Closed-walk bounds for the Γ-matrix Kitaev model on a 3/8-depleted simple cubic lattice, K = (1, 1, 1, 1)

Spins 3/2, each with five anticommuting Hermitian matrices Γ that square to 1, sit on an infinite simple cubic lattice with 3/8 of its sites removed. Its 3D cell has five sites (A1, A2, B1, B2, C), and C(−1,1,0) is C shifted by (−1,1,0) cells. Each cell's seven bonds form four symmetry classes:
class 1, K₁ = 1: B1–B2 (making dimers)
class 2, K₂ = 1: A1–C, A2–C(−1,1,0) (making three-site paths)
class 3, K₃ = 1: A1–A2, A1–A2(1,0,0) (making chains)
class 4, K₄ = 1: A1–B2, A2–B1(0,−1,−1) (making dimers)
A site uses a different Γ for each of its bonds in H = Σ K ΓᵢΓⱼ. Bound the ground-state energy per site, e, without assuming a flux sector.

Bounds are rounded outwards (lower ones down, upper ones up). Gaps come from the printed bounds.

Kitaev's mapping turns H into free Majorana fermions with conserved bond signs uᵢⱼ = −uⱼᵢ = ±1. For the best signs, e = −⟨|ε|⟩/2, averaged over the eigenvalues ε of Mᵢⱼ = iKuᵢⱼ. Row sums show |ε| ≤ 4. The moments μₙ = ⟨εⁿ⟩ count closed walks, and odd loops cancel against their reverses. Let w₁, w₂, w₃, w₄ be the mean product of iu around these loops, from −1 (π flux) to 1:
w₁: A1–C–A2(1,−1,0)–A1(1,−1,0)–A2(2,−1,0)–C(1,0,0)–A1(1,0,0)–A2(1,0,0), one octagon a cell
w₂: A1–B2–B1–A2(0,1,1)–A1(0,1,1)–A2(1,1,1)–B1(1,0,0)–B2(1,0,0)–A1(1,0,0)–A2(1,0,0), one decagon a cell
w₃: A1–B2–B1–A2(0,1,1)–A1(0,1,1)–C(0,1,1)–A2(1,0,1)–B1(1,−1,0)–B2(1,−1,0)–A1(1,−1,0)–A2(1,−1,0)–C, two dodecagons a cell
w₄: A1–C–A2(1,−1,0)–A1(1,−1,0)–A2(2,−1,0)–A1(2,−1,0)–A2(3,−1,0)–C(2,0,0)–A1(2,0,0)–A2(2,0,0)–A1(1,0,0)–A2(1,0,0), one dodecagon a cell
With ΣK² = 4 at A1, 2 at B1 and 2 at C,
  μ₂ = 14/5
  μ₄ = 74/5
  μ₆ = 476/5
  μ₈ = 3338/5 + (16/5)w₁
  μ₁₀ = 24524/5 + 80w₁ + 4w₂
  μ₁₂ = 185492/5 + (6432/5)w₁ + (528/5)w₂ + (48/5)w₃ + (24/5)w₄

Cauchy–Schwarz gives e ≥ −√μ₂/2 ≥ −0.8367. An even polynomial that touches t = |ε| from above at 1 and 5/2 uses more:
  1475 + 2211t² − 272t⁴ + 16t⁶ − 3430t = (t − 1)²(2t − 5)²(59 + 28t + 4t²) ≥ 0.
Averaging gives 3430⟨|ε|⟩ ≤ 25817/5 for any flux. So e ≥ −25817/34300 > −0.7527.

For a trial sector, take u = 1 along each bond as listed, but −1 on A1–C and A2(0,1,0)–B1(0,0,−1), repeated by (1,1,0), (1,−1,0) and (0,0,1). Then w₁ = −1, w₂ = −1, w₃ = −1 and w₄ = 1, and this sector has μ₄ = 74/5 and μ₆ = 476/5. Hölder's inequality gives e ≤ −√(μ₂³/μ₄)/2 ≤ −0.6089, and polynomials under |ε| of degree 8, 12, 16, 20 and 32 give −0.6839, −0.7043, −0.7148, −0.7209 and −0.7259. An uncertified band sum is −0.7281.

Any even polynomial above |ε| on [0, 4] bounds e from below once every loop is given its worst flux. A linear program picks one of each degree, and Sturm's theorem checks it. The last two columns describe the uncertified optimum, and like the gap they use the loop relations.
degree | loop types | e ≥ | with loop relations | relative gap to −0.7259 | touches at t | w₁, w₂, w₃, w₄
2 | 0 | −0.8367 | −0.8367 | 15% | 1.7 | –
4 | 0 | −0.8017 | −0.8017 | 10% | 1.5, 4.0 | –
6 | 0 | −0.7521 | −0.7521 | 3.6% | 1.0, 2.6 | –
8 | 1 | −0.7484 | −0.7484 | 3.1% | 1.0, 2.5, 4.0 | −1
10 | 2 | −0.7371 | −0.7371 | 1.5% | 0.7, 1.9, 2.8 | −0.07, 1
12 | 4 | −0.7359 | −0.7358 | 1.4% | 0.7, 1.9, 2.7, 4.0 | −0.32, 1, −1, −0.36
14 | 8 | −0.7328 | −0.7319 | 0.83% | 0.6, 1.5, 2.4, 2.8 | −0.74, 0.91, −0.17, 1
16 | 16 | −0.7324 | −0.7314 | 0.76% | 0.6, 1.5, 2.3, 2.8, 4.0 | −0.78, −0.78, −1, 1
18 | 36 | −0.7315 | −0.7302 | 0.59% | 0.5, 1.3, 1.9, 2.6, 2.8 | −0.92, −0.92, −1, 1
20 | 83 | −0.7313 | −0.7300 | 0.56% | 0.5, 1.3, 1.9, 2.6, 2.8 | −0.97, −0.97, −1, 1
Two loops of type 1 merge into one of type 4, whose sign is their product. That relation requires −2w₁ − w₄ ≤ 1. Without the relations, the optimum at degree 18 has w₁ = −1 and w₄ = 0.80, which makes the left side 1.2.

The best lower bound is the table's entry for degree 20 with loop relations, from a separate polynomial that isn't printed. So −0.7300 ≤ e ≤ −0.7259. The 0.0041 between the bounds is too wide for this energy argument to fix the sign of w₁, w₂ or w₃. Only w₁, w₂ and w₃ were tested in this way.